Bose–Bose mixture on the diamond lattice at filling 1/2 + 1/2

Each site of the infinite diamond lattice holds any number of bosons a and b, with n = n_a + n_b. A site has 4 neighbours.
H = −Σ_⟨ij⟩ K_ij + Σ u_i, with K_ij = a_i†a_j + b_i†b_j + h.c. and u = (3/2)n_a(n_a − 1) + (3/2)n_b(n_b − 1) − ¾n_a n_b.
Bound e, the lowest energy per site at mean density ⟨n_a⟩ = 1/2 and ⟨n_b⟩ = 1/2.

Bounds and percentage ranges are rounded outwards (lower ends down, upper ends up), and the tail's coefficients down. Gaps and other percentages come from the printed numbers.

Anderson's bound writes H as a sum of overlapping cluster Hamiltonians h, each at least its lowest level. A chemical potential handles the density: replacing u by v = u + 3.3n shifts e by 3.3. Each h conserves N = Σ n, so small N can be diagonalized (levels at or near the minimum are rounded down, to certified floors). For the tail of large N, h is bounded by a sum of one-site floors, since ±K_ij ≤ n_i + n_j, and minimizing over the composition gives u ≥ (9/16)n² − (3/2)n.
A bond has h = −K₁₂ + ¼(v₁ + v₂). On |a, b⟩, |ab, 0⟩ (symmetrized) it is [1.65, −2; −2, 1.4625]. For N = 0…6 the lowest levels, with their (N_a, N_b), are 0, −0.175 (1, 0), −0.446 (1, 1), −0.376 (2, 1), −0.4 (2, 2), −0.066 (3, 2), 0.174 (3, 3). For whole n the floor is 0.14062n² − 0.55n ≥ 0.44n − 1.71008 on each end, so h ≥ 0.44N − 3.42016, which is at least −0.3402 from N = 7 on. So e ≥ −3.3 + 2 × (−0.446) ≥ −4.192.

For the star of bonds around a site, let h be 0.51u + 1.72n at the centre, plus the mean of 0.49u + 1.68n − 2K over its 4 neighbours. For N = 0…9 the lowest levels, with their (N_a, N_b), are 0, −0.123 (1, 0), −0.282 (1, 1), −0.335 (2, 1), −0.418 (2, 2), −0.406 (3, 2), −0.419 (3, 3), −0.342 (4, 3), −0.29 (4, 4), −0.148 (5, 4), and none is below −0.030 from there to N = 18. For whole n the floor is 0.28687n² − 1.045n ≥ 0.35n − 1.64252 on the centre and 0.068906n² − 0.26375n ≥ 0.35n − 1.3526 on each of 4 tips, so h ≥ 0.35N − 7.05292, which is at least −0.403 from N = 19 on. The stars add up to H with u replaced by u + 3.4n, so e ≥ −3.4 − 0.419 ≥ −3.819.

Trial states bound e from above. The best Gutzwiller product of one-site states that was found has probabilities P(0), P(1), … ≈ 0.338, 0.398, 0.201, 0.053, 0.009, 0.001, <0.001, … with |⟨a⟩| = 0.70 and |⟨b⟩| = 0.70. From its unrounded amplitudes, on-site energy 0.239 and hopping −3.867 give e ≤ −3.628. Products of clusters of 2 sites, holding 1/4 of the bonds, give −3.634.

In the table, a cluster's bonds first have equal weights within a class, each with its share of its ends. Then each u, n_a, n_b and bond gets its own weight. The chemical potential is optimized for every entry. Sectors up to the listed N are certified one by one, on symmetric states, which hold the lowest level by Perron–Frobenius. An asterisk means that the tail's floor is reached, so a higher N could do better. Gaps from the reweighted bounds to −3.634 are relative to T = 3.86, the size of the hopping energy in the cluster product.
clusters | sites | N ≤ | states in the largest sector | e ≥ (equal) | e ≥ (reweighted) | gap | seconds
bonds | 2 | 18 | 50 | −4.192 | −4.192 | 14% | 0.6
pairs of adjacent bonds | 3 | 11 | 300 | −3.938 | −3.937 | 7.8% | 1
stars | 5 | 18 | 25399 | −3.820 | −3.819* | 4.8% | 31

For the stars, leaving the weights of n or of u unoptimized gives −3.819 or −3.819. With all weights free, also making equivalent sites agree on every P(n) up to n = 4 gives −3.817. Thus −3.817 ≤ e ≤ −3.634, and the Gutzwiller bound is too high by 0.15% to 4.9% of T.

With the hopping scaled by s, using reweighted pairs of adjacent bonds:
s | e ≥ | Gutzwiller e ≤
1/4 | −1.050 | −0.872
1/2 | −1.984 | −1.736
3/4 | −2.954 | −2.669
5/4 | −4.926 | −4.599
3/2 | −5.918 | −5.579
2 | −7.908 | −7.550
As e is concave in s, the true hopping energy at s = 1 is at least (−7.908 + 3.634)/1 = −4.274 and at most (−3.634 + 1.05)/0.75 < −3.445.